Is there a gap in a four-state chain with the moves 03 ↔ 21 ↔ 22, 13 ↔ 32 and 23 ↔ 31?

Each site of an infinite chain has the states |0⟩, |1⟩, |2⟩, |3⟩, and H = Σhᵢ, where hᵢ acts on 2 consecutive sites as P₁ + P₂ + P₃, with orthogonal projectors on
P₁: 3|03⟩ + 2|21⟩ + |22⟩
P₂: 3|13⟩ − 2|32⟩
P₃: 2|23⟩ − |31⟩
Bound Δ, the infimum of the positive spectrum over all finite defects and domain walls between zero-energy states.

All bounds are rounded outwards (lower ones down, upper ones up). The percentage width comes from the printed bounds, as does the percentage after “at least”, which is rounded down.

The moves conserve the count N(1) + N(2) + 2N(3). Up to period 3, the repeating patterns on which no term acts are 0, 1, 3, 01, 02, 001, 002, 011 and 012.

Upper bounds. H maps a finite defect in such patterns only to other shapes and positions of it, and any positive level among these is at least Δ (z is the Bloch phase per step, tried at ±1). A search of hundreds of defects for low levels gave these examples:
- …000 3 000…, …000 21 000… and …000 22 000… form a closed class, which stays in place. On it 14H = [[9,6,3], [6,4,2], [3,2,1]]. Here there are 2 zero modes, and the next level is 1.
- …333 1 333… and …333 2 333… form a closed class, which travels in steps of 2. On it 65H = [[58,−26−30z⁻¹], [−26−30z,72]]. At z = 1 the lowest level is (65 − 7√65)/65 ≤ 0.1318.
- …111 3 0202… reaches more than 1000 shapes. Keeping 3, 10, 40, 200, 1000 of them, always adding the narrowest neighbour (widths up to 2, 3, 4, 6, 7), and minimizing ⟨H²⟩/⟨H⟩, which ignores zero modes, gives Δ ≤ 0.361, 0.276, 0.198, 0.123, 0.102.

On 3 sites, h₁+h₂ splits the strings on which it acts into connected classes. Those with the lowest nonzero levels are:
003 021 022 (and 2 more with this spectrum): [[9,6,3], [6,4,2], [3,2,1]]/14, eigenvalues 0 (×2), 1
the 9 strings connected to 013: eigenvalues 0 (×4), 0.547, 0.616, 1, 1.38, …
033 213 223 231 232 311 312: [[585,390,195,0,0,0,0], [390,890,130,0,−420,0,0], [195,130,793,−364,0,0,0], [0,0,−364,910,0,−364,0], [0,−420,0,0,1008,0,−364], [0,0,0,−364,0,182,0], [0,0,0,0,−364,0,182]]/910, characteristic polynomial x²(x − 1)(11375x⁴ − 45500x³ + 60730x² − 30460x + 4823), eigenvalues 0 (×2), 0.303, 0.582, 1, 1.42, …
113 123 131 132 303 321 322: [[630,0,0,−420,0,0,0], [0,728,−364,0,0,0,0], [0,−364,812,0,0,−420,0], [−420,0,0,910,0,0,−420], [0,0,0,0,585,390,195], [0,0,−420,0,390,540,130], [0,0,0,−420,195,130,345]]/910, eigenvalues 0 (×2), 0.476, 0.568, 1, 1.43, …
133 323 331: [[45,−30,0], [−30,72,−26], [0,−26,13]]/65, characteristic polynomial x(65x² − 130x + 49), eigenvalues 0, (65 − 4√65)/65, (65 + 4√65)/65
233 313 332: [[52,−26,0], [−26,58,−30], [0,−30,20]]/65, characteristic polynomial x(65x² − 130x + 56), eigenvalues 0, (65 − 3√65)/65, (65 + 3√65)/65

Lower bounds. Let εₘ be the least nonzero level of m consecutive terms with open ends. Terms more than 1 apart commute, so their products are ≥ 0, and ‖h‖ ≤ 1. Squaring the block and adding its translates, as Knabe did, then gives Δ ≥ (mεₘ − 1)/(m − 1), which no length below makes positive. More flexibly, a semidefinite program makes Σᵢⱼhᵢhⱼ/(m − |i − j|) − γΣhᵢ/m + Y⊗1 − 1⊗Y ≥ 0 on the block, where Y acts on the excited states of m − 1 terms, within each class of strings that they connect. Over all translates Y cancels and only distant products are missing, so H² ≥ γH and Δ ≥ γ.
m | largest matrix | εₘ ≥ | in the class of | unknowns in Y | γ | seconds
2 | 9 | 0.3028 | 033 | 3 | fails (≈ −0.22) | 0.02
3 | 28 | 0.1942 | 0133 | 56 | 0.00650 | 0.1
4 | 90 | 0.1443 | 00333 | 885 | 0.0519 | 0.9
5 | 317 | 0.1154 | 001333 | – | not run | 0.4

What mattered at m = 4. Each version of that inequality is limited by a worst block state (uncertified), whose products at distance 0, 1, … add up to about the best γ, in units of its energy. With Y = 0 it has 15, 39, 35, 11% of its energy on successive terms, whereas Y forces equal shares.
version | % of its energy in the leading parts of h | products by distance | γ
Y = 0 | P₂: 46, P₃: 39, P₁: 15 | 1.000, −1.159, 0.033, 0.001 | none
no products beyond distance 1 | P₂: 46, P₃: 33, P₁: 21 | 1.000, −1.046 | none
full | P₂: 53, P₃: 33, P₁: 14 | 1.0000, −0.9714, 0.0221, 0.0013 | 0.0519

So 0.0519 ≤ Δ ≤ 0.102, a width of 49% of the upper bound. The level ε₅ exceeds Δ by at least 13%.